The hyperfine ground state of a manganese ion with 17 nuclei

A spin 5/2, S₁, has H = Σ A S₁·I (model values, MHz) with 1 × ⁵⁵Mn (I = 5/2, A = 24), 12 × ¹⁹F (I = 1/2, A = 10), 2 × ¹H (I = 1/2, A = 8) and 2 × ¹⁴N (I = 1, A = −1). Bound the lowest energy E₀.

Bounds are rounded outwards (lower ones down, upper ones up), term by term in the sums for δ. Errors come from the printed bounds.

E₀ is at least the sum of the minima of H's parts, and for spins a ≤ b a dot product lies between −a(b+1) and ab. Nucleus by nucleus, E₀ ≥ −24×(5/2)×(5/2 + 1) − 12×10×(1/2)×(5/2 + 1) − 2×8×(1/2)×(5/2 + 1) − 2×1×(5/2)×1 = −453.

Call the groups' total spins S₂ to S₅. A star of bonds has no sign problem, so by Perron–Frobenius the ground state has each at its largest size, K = 5/2 for S₂, 12×1/2 = 6 for S₃, 2×1/2 = 1 for S₄ and 2×1 = 2 for S₅. Lieb–Mattis gives its total spin, S = |5/2 + 6 + 1 − 2 − 5/2| = 5. The collinear state gives E₀ ≤ −(5/2)×(24×5/2 + 10×6 + 8×1 + 1×2) = −325, and group by group E₀ ≥ −24×(5/2)×(5/2 + 1) − 10×(5/2)×(6 + 1) − 8×1×(5/2 + 1) − 1×(5/2)×2 = −418.

Slice the couplings into nested layers, each with one coupling to a sum of spins S(…):
  14 S₁·S₂ ≥ −14×(5/2)×(5/2 + 1) = −122.5
  2 S₁·S(2,3) ≥ −2×(5/2)×(17/2 + 1) = −47.5
  8 S₁·S(2,3,4) ≥ −8×(5/2)×(19/2 + 1) = −210
  −S₁·S₅ ≥ −1×(5/2)×2 = −5
So E₀ ≥ −385.

The negative couplings give at least −5, and the positive ones can be treated better. Split S₁ into 5 spins 1/2, and minimize each alone. For spin 1/2 and A > 0 the ground state has every group up and the central spin down, mixed with single flip-flops. Its energy is −ΣAK/2 − δ, where the secular equation reads δ = Σ A²K/(2ΣAK + 2δ − A). Here 2ΣAK = 256 and A²K = 24²×5/2 = 1440, 10²×6 = 600, 8²×1 = 64. The right side falls with δ, so upper and lower bounds alternate, starting from half the largest A:
  δ ≤ 12 gives δ ≥ 1440/256 + 600/270 + 64/272 ≥ 5.625 + 2.222 + 0.235 = 8.082
  δ ≥ 8.082 gives δ ≤ 1440/248.164 + 600/262.164 + 64/264.164 ≤ 5.803 + 2.289 + 0.243 = 8.335
  δ ≤ 8.335 gives δ ≥ 1440/248.67 + 600/262.67 + 64/264.67 ≥ 5.7908 + 2.2842 + 0.2418 = 8.3168
  δ ≥ 8.3168 gives δ ≤ 1440/248.6336 + 600/262.6336 + 64/264.6336 ≤ 5.7917 + 2.2846 + 0.2419 = 8.3182
So E₀ ≥ −5 − 5×(256/4 + 8.3182) = −366.591.

From above, couple spins of sizes a and b to c (a ⊗ b → c), step by step. In a coupled state Sᵢ acts as gᵢS(X) (projection theorem), with g = 1 at first. Joining X to Y adds the energy G times the product S(X)·S(Y), where G = Σ A gᵢgⱼ over the bonds between them:
  Align S(1,5) to 9/2: g = 4/9 for spin 2 and 5/9 for spin 5/2, inner bonds −1×5 = −5.
  Align S(2,3,4) to 19/2: g = 2/19 for spin 1, 5/19 for spin 5/2 and 12/19 for spin 6.
  S(1,5) with S(2,3,4), 9/2 ⊗ 19/2 → 5: product (30 − 24.75 − 99.75)/2 = −47.25, G = 24×(5/19)×(5/9) + 10×(5/9)×(12/19) + 8×(2/19)×(5/9) = 1280/171, energy −6720/19.
So E₀ ≤ −5 − 6720/19 = −6815/19, with S = 5.

Diagonalizing 372 states certifies −364.25 ≤ E₀ ≤ −364.24 MHz. Measured from the upper end, and relative to the 39.24 that it gains below the collinear state, the errors are 226% for nuclei, 137% for groups, 53% for layers, 6.0% for δ and 14% for the coupled state. At total Sᶻ = 5, ⟨Sᶻ⟩ ≈ −2.036 for S₁, 2.174 for S₂, 5.589 for S₃, 0.940 for S₄ and −1.667 for S₅.